Relaxation rate of a birth–death process with self-repressed production

A count n = 0, 1, 2, … rises by one at rate b(n) = 0.1n(n − 1) + 40/(n + 2) (pairwise autocatalysis + self-repressed production) and falls by one at rate d(n) = 0.5n(n + 1) (recombination with an excess partner). Bound the generator's gap Δ, with no cut-off on n.

Bounds are rounded outwards (lower ones down, upper ones up), and the constant B in Hardy's inequality is rounded up. Percentages come from the printed bounds.

For any observable f, the differences f(n+1) − f(n) decay under a tridiagonal matrix whose row n is −d(n), a(n) = b(n) + d(n+1), −b(n+1). Constants drop out, so its lowest level is Δ. A positive trial vector with successive ratios v(n) gives Chen's Barta-type bound Δ ≥ inf κ(n), κ = a(n) − d(n)/v(n−1) − b(n+1)v(n).
With v = 1, κ = (4n³ + 25n² + 49n + 230)/[5(n + 2)(n + 3)], and runs 23/3, 77/15, 4.6, 71/15, 5.15, 40/7, …. Its least value is at n = 2, so Δ ≥ 23/5.

From π(n+1)/π(n) = b(n)/d(n+1), the equilibrium π runs 0.0020, 0.041, 0.180, 0.306, 0.263, 0.138, 0.051, 0.014, 0.0035, …, with median 3. Hardy's inequality gives Δ ≥ 1/(4B), where B is the largest product of a tail's probability and the resistance Σ1/(πb) between it and the median. From the unrounded π, the largest on each side are 0.223 × 0.544 for n ≤ 2 and 0.208 × 0.862 for n ≥ 5. So Δ ≥ 1/(4 × 0.18) ≥ 1.38.

To force κ ≥ x, take p(n) = b(n+1)v(n) from the pivots p(n) = a(n) − x − b(n)d(n)/p(n−1):
n | b | d | a | p at x = 5, rounded down | at 5.1, up
0 | 20 | 0 | 21 | 16 | 15.9
1 | 40/3 | 1 | 49/3 | 10.5 | 10.4
2 | 10.2 | 3 | 16.2 | 8.28 | 8.16
3 | 8.6 | 6 | 18.6 | 7.36 | 7.18
4 | 118/15 | 10 | 343/15 | 7.17 | 6.82
5 | 54/7 | 15 | 201/7 | 7.57 | 6.65
6 | 8 | 21 | 36 | 8.8 | 5.64
7 | 389/45 | 28 | 2009/45 | – | −3.37
As p(6) ≥ b(7), continue with v = 1. Then κ(7 + j) − 5 ≥ (4j³ + 84j² + 512j + 920)/[5(j + 9)(j + 10)] ≥ 0, so Δ ≥ 5. The pivot −3.37 shows that a finite block has a level at or below 5.1, so Δ ≤ 5.1.

The same two tests, with x optimized:
pivots kept | tail v | Δ ≥ | Δ ≤ | width over the best upper bound | seconds
2 | 1 | 4.59 | 14.4 | 195% | 0.1
4 | 1 | 4.74 | 7.58 | 56% | 0.1
6 | 1 | 4.960 | 5.50 | 11% | 0.1
7 | 1 | 5.011 | 5.20 | 3.8% | 0.1
9 | 1 | 5.0359 | 5.050 | 0.28% | 0.1
11 | 1 | 5.03754 | 5.03824 | 0.014% | 0.1
13 | 1 | 5.03761 | 5.03765 | <0.001% | 0.1

So 5.03761 ≤ Δ ≤ 5.03765, a width of under 0.001% of the upper bound. Hardy reaches 27% of that bound, and v = 1 reaches 91%. The test function n has ⟨b⟩/Var n ≈ 8.764/1.732, about 1.00 times that bound (uncertified).